Barta's bound for the XY model on a 10-site fragment of the triangular lattice

For 10 spins 1/2, H = Σ (−SᵢˣSⱼˣ − SᵢʸSⱼʸ) over 15 bonds: 1–2, 1–3, 2–3, 3–4, 3–5, 4–5, 4–6, 5–6, 5–8, 5–9, 6–9, 7–8, 7–10, 8–9, 8–10. Bound the lowest energy E with total Sᶻ = 0, and the step from E to the lowest energy with Sᶻ = 1.

Bounds are rounded outwards (lower ones down, upper ones up) unless marked “about”, and the stars' minima are rounded down. Errors and the step's range come from the printed bounds.

Every exchange element is −1/2, though the graph has odd loops, so E ≥ min Hψ/ψ for any ψ > 0 on the 252 configurations with 5 spins down. If a counts antiparallel bonds, ψ = 1 has Hψ/ψ = −0.5a. As a is at most 11 and averages 15×2×5×5/(10×9) = 25/3, −5.5 ≤ E ≤ −4.166.

Take ψ = tᵃ with t = 1.14. Exchanging an antiparallel bond's spins adds −½t^(the change in a) to the diagonal energy. The worst configuration at each a:
a | configurations | down spins of the worst | Hψ/ψ
11 | 8 | {1,3,6,7,8} | −½(2 + 4t⁻¹ + 5t⁻²) ≥ −4.679
10 | 72 | {1,4,5,7,8} | −½(t + 6 + 2t⁻¹ + t⁻²) ≥ −4.832
9 | 54 | {1,3,5,7,8} | −½(t² + 2t + 6) ≥ −4.790
8 | 36 | {3,4,5,7,8} | −½(5t² + t + 2) ≥ −4.819
7 | 50 | {3…7} | −½(t³ + 4t² + 2) ≥ −4.340
6 | 16 | {1,2,3,7,8} | −½(2t³ + 2t + 1 + t⁻²) ≥ −3.507
5 | 8 | {1,3,4,5,6} | −½(t⁵ + 3t² + 1) ≥ −3.413
4 | 8 | {3,4,5,6,9} | −½(t⁵ + t³ + 2t²) ≥ −3.004
So E ≥ −4.832. Raising t worsens the row a = 8, and lowering it a = 10. Numerically, those values of a hold 13% and 47% of the true state's weight.

For comparison, a star of d bonds with Sᶻ = m has its lowest level at −Δ/4 − ½√((d+1)²/4 + (Δ² − 1)m²) if |m| ≤ (d − 1)/2, where Δ = 0 is the zz coupling. Its polarized states, at Δd/4, lie higher. H is half the sum of the stars of 2, 3, 4 and 5 bonds around every site, with the minima −½√(1.5² − 1×0.5²), −4/4, −½√(2.5² − 1×0.5²) and −6/4, so E ≥ ½(−4×0.708 − 3×1 − 2×1.225 − 1.5) = −4.891.

The eigenvector certifies −4.52605 ≤ E ≤ −4.52604. Barta's and Rayleigh's bounds, each optimized, with parameters counted after symmetry and errors relative to that upper end:
  tᵃ (1 parameter): −4.831 (6.7%) and −4.437 (2.0%)
  a factor per bond (7 parameters): −4.686 (3.5%) and −4.512 (0.31%)
  + pairs at distance 2 (12 parameters): −4.548 (0.49%) and −4.52574 (0.0066%)
  + all pairs (12 parameters): −4.548 (0.49%) and −4.52574 (0.0066%)
Rayleigh's best t is about 1.237, and at its unrounded value Barta's bound is about −5.4.

With 4 spins down, such functions give [−4.408, −4.362]. So by them alone the step lies between −4.408 + 4.52574 = 0.11774 and −4.362 + 4.548 = 0.186. That sector's eigenvector certifies [−4.36240, −4.36239], and the two eigenvectors narrow the difference to [0.16364, 0.16366].